Rydberg blockade on a 10-site fragment of the body-centred cubic lattice, at detuning Δ = −1

Among 10 atoms, the blockaded pairs are 1–6, 1–7, 2–6, 2–8, 3–6, 3–7, 3–8, 3–9, 4–7, 4–9, 5–8, 5–9, 6–10, 7–10, 8–10, 9–10. No such pair may be doubly excited. In units of half the Rabi frequency, H = −Σ σˣᵢ − Δk on the allowed configurations, where k counts excited atoms and Δ = −1. Bound the lowest energy E₀.

Bounds, including those on Hψ/ψ, ⟨k⟩ and the cliques' levels, are rounded outwards (lower ones down, upper ones up). Widths come from the printed bounds.

Keeping the blockade only inside the cliques {1,7}, {2}, {3,9}, {4}, {5,8}, {6,10} enlarges the space, which can only lower the energy. Each clique is then a superatom whose drive grows as √size, with lowest level −(−1 + √(1 + 4×2))/2 = −1 and −(−1 + √(1 + 4×1))/2 > −0.619, so E₀ ≥ −4×1 − 2×0.619 = −5.238.

Off-diagonal elements are ≤ 0, so E₀ ≥ min Hψ/ψ for any ψ > 0 (Barta). The N(k) configurations with k excitations leave at most F(k) atoms free to be excited. Take ψ = 0.53ᵏ. Then Hψ/ψ (last column) is lowest for an excited set that leaves the most free:
k | N | such a set | its free atoms | F | −k/0.53 + k − 0.53F ≥
0 | 1 | {} | {1…10} | 10 | −5.3
1 | 10 | {1} | {2,3,4,5,8,9,10} | 7 | −4.6
2 | 29 | {1,2} | {3,4,5,9,10} | 5 | −4.43
3 | 32 | {1,2,3} | {4,5,10} | 3 | −4.26
4 | 16 | {1,2,3,4} | {5,10} | 2 | −4.61
5 | 6 | {1…5} | {10} | 1 | −4.97
6 | 1 | {1…5,10} | {} | 0 | −5.33
So this ψ gives E₀ ≥ −5.33. From above, ψ = 0.45ᵏ weights the rows by N×0.2025ᵏ, mostly k = 0 (22.2%), k = 1 (44.9%), k = 2 (26.4%) and k = 3 (5.9%). The unrounded weights give ⟨k⟩ ≥ 1.179, so E₀ ≤ −(−1 + 2/0.45)⟨k⟩ ≤ −4.06.

Now let ψ be any function of k. Barta gives E₀ ≥ −4.6 if every ratio r(k) = ψ(k+1)/ψ(k) has F(k)r(k) ≤ 4.6 + k − k/r(k−1). Rounding each down:
  r(0) = 4.6/10 → 0.46
  r(1) = (4.6 + 1 − 1/0.46)/7 → 0.489
  r(2) = (4.6 + 2 − 2/0.489)/5 → 0.502
  r(3) = (4.6 + 3 − 3/0.502)/3 → 0.541
  r(4) = (4.6 + 4 − 4/0.541)/2 → 0.603
  r(5) = (4.6 + 5 − 5/0.603)/1 → 1.308
and finally 4.6 + 6 − 6/1.308 ≈ 6.0 ≥ 0. This is a tridiagonal eigenproblem with squared off-diagonals (k+1)F(k) = 10, 14, 15, 12, 10, 6. Rayleigh's upper bound replaces F(k) by its mean (k+1)N(k+1)/N(k), giving 10, 2²×29/10 ≈ 11.6, 3²×32/29 ≈ 9.93, 4²×16/32 ≈ 8.00, 5²×6/16 ≈ 9.38, 6²×1/6 ≈ 6.00.

Or each excited atom brings its own factor:
atoms | neighbours | factor | true occupation ≈
1, 2, 4, 5 | 1: {6,7} | 0.54 | 0.20
3, 10 | 3: {6,7,8,9} | 0.54 | 0.15
6, 7, 8, 9 | 6: {1,2,3,10} | 0.44 | 0.05
Of the 95 configurations, none is worse than the first of these three:
  {1…5,10} excited, none free: 6 − 6/0.54 ≥ −5.112
  {6,7,8,9} excited, none free: 4 − 4/0.44 ≥ −5.091
  none excited, all free: −6×0.54 − 4×0.44 ≥ −5.000
So E₀ ≥ −5.112, against −5.33 with one factor.

Barta's and Rayleigh's bounds, each optimized separately, with parameters counted after symmetry and widths relative to the 4.1594 that driving provably gains:
  ψ(k), from the two tridiagonal eigenvalues (6 parameters): [−4.5961, −4.0815], 12%
  a factor per excited atom (3 parameters): [−5.0339, −4.1417], 21%
  × a function of k (8 parameters): [−4.4001, −4.1499], 6.0%
  × a factor per free atom (11 parameters): [−4.1962, −4.1587], 0.90%
  × second-neighbour pair factors (15 parameters): [−4.1794, −4.1590], 0.49%
  eigenvector (all 95 configurations): [−4.1595, −4.1594]

Eigenvectors also give E₀ ≥ −3.8575 at Δ = −1.25 and −4.5134 at −0.75. By concavity in Δ, the ground state's ⟨k⟩ lies between 4(4.1594 − 3.8575) = 1.2076 and 4(4.5134 − 4.1594) = 1.416.